The scattering parameter of the tail (r² − 1)²/r¹⁰ outside a hard core in two dimensions, |m| = 1, bounded by its Born series

In the continuum in two dimensions, H = −∇² + g v(r) (ħ = 1, mass ½), with v(r) = (r² − 1)²/r¹⁰ outside a hard core at r = 1, where the wavefunction vanishes. At zero energy and |m| = 1 the radial function R approaches r − a/r. How tightly do N Born terms confine a at g = −98 and g = 400, and what changes with v divided by r²?

Bounds are rounded outwards (lower ones down, upper ones up), as is the limit on the eigenvalues x, but coefficients in formulas go to the nearest. Percentages, except shares of μ, come from the printed numbers.

Expand r R = Σ(−g)ⁿfₙ from the free solution f₀ = r² − 1. Later orders are bounded and solve −fₙ₊₁″ + fₙ₊₁′/r = v fₙ with fₙ₊₁(1) = 0. Then a = 1 + m₀g − m₁g² + m₂g³ − …, with mₙ = fₙ₊₁(∞).

v f₀ = 1/r⁴ − 3/r⁶ + 3/r⁸ − 1/r¹⁰
f₁ = 1/20 − 1/(8r²) + 1/(8r⁴) − 1/(16r⁶) + 1/(80r⁸)
m₀ = 1/20 = 0.05
v f₁ = 1/(20r⁶) − 9/(40r⁸) + 17/(40r¹⁰) − 7/(16r¹²) + 21/(80r¹⁴) − 7/(80r¹⁶) + 1/(80r¹⁸)
f₂ = 1/3600 − 1/(480r⁴) + 3/(640r⁶) − 17/(3200r⁸) + 7/(1920r¹⁰) − 1/(640r¹²) + 1/(2560r¹⁴) − 1/(23040r¹⁶)
m₁ = 1/3600 ≈ 0.0002777778
v f₂ = 1/(3600r⁶) − 1/(1800r⁸) − 13/(7200r¹⁰) + 17/(1920r¹²) − 161/(9600r¹⁴) + 91/(4800r¹⁶) − 17/(1200r¹⁸) + 11/(1536r²⁰) − 11/(4608r²²) + 11/(23040r²⁴) − 1/(23040r²⁶)
f₃ = 1/468000 − 1/(86400r⁴) + 1/(86400r⁶) + 13/(576000r⁸) − 17/(230400r¹⁰) + 23/(230400r¹²) − 13/(153600r¹⁴) + 17/(345600r¹⁶) − 11/(552960r¹⁸) + 1/(184320r²⁰) − 1/(1105920r²²) + 1/(14376960r²⁴)
m₂ = 1/468000 ≈ 2.136752×10⁻⁶
m₃ = 49/2864160000, m₄ = 83/601473600000, m₅ ≈ 1.114783×10⁻¹², m₆ ≈ 9.008722×10⁻¹⁵

These are moments of a positive measure μ on the eigenvalues x of the Birman–Schwinger kernel K = √v (−∇²)⁻¹ √v, and a − 1 = ∫ g dμ/(1 + gx). Here Tr K = 1/80 = 0.0125 and Tr K² = 1/14400 ≈ 0.000069444, which exceeds each x², so 0 < x < 1/119. For g > −119, Jensen's inequality for dμ shows that 1 + (g/20)/(1 + g/180) is below a for repulsion and above it for attraction. For x dμ it gives a ≤ 1 + g/20 − (g²/3600)/(1 + g/130). For (1 − 119x)dμ, whose mean is (m₁ − 119m₂)/(m₀ − 119m₁) = 11/7930, it gives a ≥ 1 + (48373g/2383560)/(1 + 11g/7930) + (14161g/476712)/(1 + g/119). With m₀m₂ − m₁² = 1/33696000, m₀m₃ − m₁m₂ = 1/3818880000 and m₁m₃ − m₂² = 1/5361707520000, the two-point Gauss rule sharpens the first formula to 1 + (g/20 + g²/6120)/(1 + 3g/340 + g²/159120). Decimals are shown rounded, while these formulas, the Born sums and the bounds use unrounded ones. The tables use such rules for N moments, fixing nodes at the ends of the range as needed (Radau, Lobatto), and gaps are relative to a − 1 as found by direct integration.

At g = −98 the sector has no bound state, since 98 < 119:
N | Born sum | lower | upper | gap
1 | −3.900 | −26.8 | −3.9 | 134%
2 | −6.568 | −19.1 | −9.7 | 55%
3 | −8.579 | −17.8 | −14.7 | 18%
4 | −10.16 | −17.2 | −16.02 | 6.9%
5 | −11.40 | −16.49 | −16.1452 | 2.0%
6 | −12.39 | −16.180 | −16.15183 | 0.16%
7 | −13.17 | −16.1532 | −16.1520738 | 0.0066%
Direct integration (uncertified) gives −16.1520806, so the four-term sum misses by 35% and the Gauss rule by 0.77%.

At g = 400 the series diverges, its radius being below m₀/m₁ ≈ 180.0:
N | Born sum | lower | upper | gap
1 | 21.00 | 5.58 | 21.0 | 182%
2 | −23.44 | 7.20 | 10.81 | 43%
3 | 113.3 | 8.94 | 10.10 | 14%
4 | −324.7 | 9.33 | 9.75 | 5.0%
5 | 1088 | 9.376 | 9.468 | 1.1%
6 | −3478 | 9.4493 | 9.463 | 0.16%
7 | 11280 | 9.4498 | 9.45123 | 0.017%
Direct integration (uncertified) gives 9.45107, so the upper bound has 71% of the slack at N = 4.

With v divided by r²:
v f₀ = 1/r⁶ − 3/r⁸ + 3/r¹⁰ − 1/r¹²
f₁ = 1/120 − 1/(24r⁴) + 1/(16r⁶) − 3/(80r⁸) + 1/(120r¹⁰)
m₀ = 1/120 ≈ 0.008333333
v f₁ = 1/(120r⁸) − 1/(60r¹⁰) − 1/(30r¹²) + 7/(48r¹⁴) − 49/(240r¹⁶) + 7/(48r¹⁸) − 13/(240r²⁰) + 1/(120r²²)
f₂ = 1/52800 − 1/(5760r⁶) + 1/(4800r⁸) + 1/(3600r¹⁰) − 1/(1152r¹²) + 7/(7680r¹⁴) − 7/(13824r¹⁶) + 13/(86400r¹⁸) − 1/(52800r²⁰)
m₁ = 1/52800 ≈ 0.00001893939
m₂ = 103/1976832000, m₃ ≈ 1.468193×10⁻¹⁰
Now Tr K = 1/240 ≈ 0.0041667 and Tr K² = 1/118800 ≈ 8.4175×10⁻⁶, so 0 < x < 1/344. For g > −344, 1 + (5616g/2495185)/(1 + 251g/449280) + 0.00608260g/(1 + g/344) ≤ a ≤ 1 + g/120 − (g²/52800)/(1 + 103g/37440). At g = −98 that is −0.06692 ≤ a ≤ −0.06570, around the integrated −0.066340, a gap of 0.11% instead of 18%. The Gauss rule 1 + (g/120 + 7.18615×10⁻⁶ g²)/(1 + 0.00313506g + 8.72719×10⁻⁷ g²) gives a ≤ −0.066328. Numerically, the largest x is 1/353.1 instead of 1/123.7, and its share of μ 77% instead of 65%.